17 electrons in a three-dimensional parabolic dot

N = 17 electrons have H = Σ½(pᵢ² + rᵢ²) + ΣV(rᵢⱼ) on ℝ³, in oscillator units, with V = 2/r for each of 136 pair distances r. This is Hooke's atom with ω = 1/4 in atomic units. E is the ground-state energy.

Bounds are rounded outwards (lower ones down, upper ones up). Gaps come from the printed numbers.

Filling shells gives 2 × 1.5 + 6 × 2.5 + 9 × 3.5 = 49.5 for V = 0, of which 48 is internal. Keeping fractions x of the internal kinetic energy and y of the trap leaves 48√(xy).

Tangent: convexity in r² gives 1/r ≥ 3/(2 × 3.55) − r²/(2 × 3.55³). Over 136 pairs that uses 17 × 2/3.55³ = 0.75997 of the trap, so E ≥ 1.5 + 48√0.24003 + 408/3.55, at least 139.94.

Pairs: give them 0.5 of the kinetic energy and 0.89 of the trap, as 1p²/17 + 0.89r²/34 + 2/r each. Its levels are certified to be at least 0.9597 if even and 0.9704 if odd, and the Young diagram [2⁸,1] allows the most even pairs, (136 − 56)/2 = 40. So E ≥ 1.5 + 48√(0.5 × 0.11) + 40 × 0.9597 + 96 × 0.9704 ≥ 144.30. Giving them everything, as Hall and Post do, yields 143.81.

Onsager: centre a countercharge 17 on the centre of mass, ρ = 0, filling a ball of radius 3.5. Its potential is at least 25.5(1 − ρ²/36.75)/3.5, and its self-energy is 173.4/3.5. Spreading each electron in a ball of radius 3.5/∛17 costs at most 0.9∛17/3.5. As field energy is positive, ΣV + 0.79300 × ½Σρᵢ² ≥ 2 × (74.314 − 11.240) up to rounding, so E ≥ 1.5 + 48√0.20700 + 126.148, at least 149.48.

From above, average the C(12, 9) determinants of least quanta at internal frequency Ω. By relative quanta q, with 1/r in units of √(Ω/2π):
q | pairs | ⟨1/r⟩ | product
0 | 1579/88 | 2 | 35.886
1 | 5931/88 | 4/3 | 89.864
2 | 1623/88 | 7/6 | 21.517
3 | 2565/88 | 1 | 29.148
4 | 135/44 | 11/12 | 2.813
The sum is 179.228, so the energy is 1.5 + 24(Ω + 1/Ω) + 143.003√Ω, and Ω = 0.42 gives E ≤ 161.40.

Relative to the shift 161.40 − 49.5, the gaps are 19% for the tangent, 15% for pairs and 11% for Onsager, so 149.48 ≤ E ≤ 161.40.

For other N:
N | free | tangent point | tangent bound | radius | Onsager | Ω | upper
8 | 18 | 2.85 | 40.14 | 2.85 | 40.98 | 0.51 | 45.54
16 | 46 | 3.5 | 126.76 | 3.45 | 134.93 | 0.43 | 146.04
18 | 53 | 3.6 | 153.61 | 3.55 | 164.62 | 0.41 | 177.36
34 | 123 | 4.3 | 439.11 | 4.3 | 485.52 | 0.34 | 513.03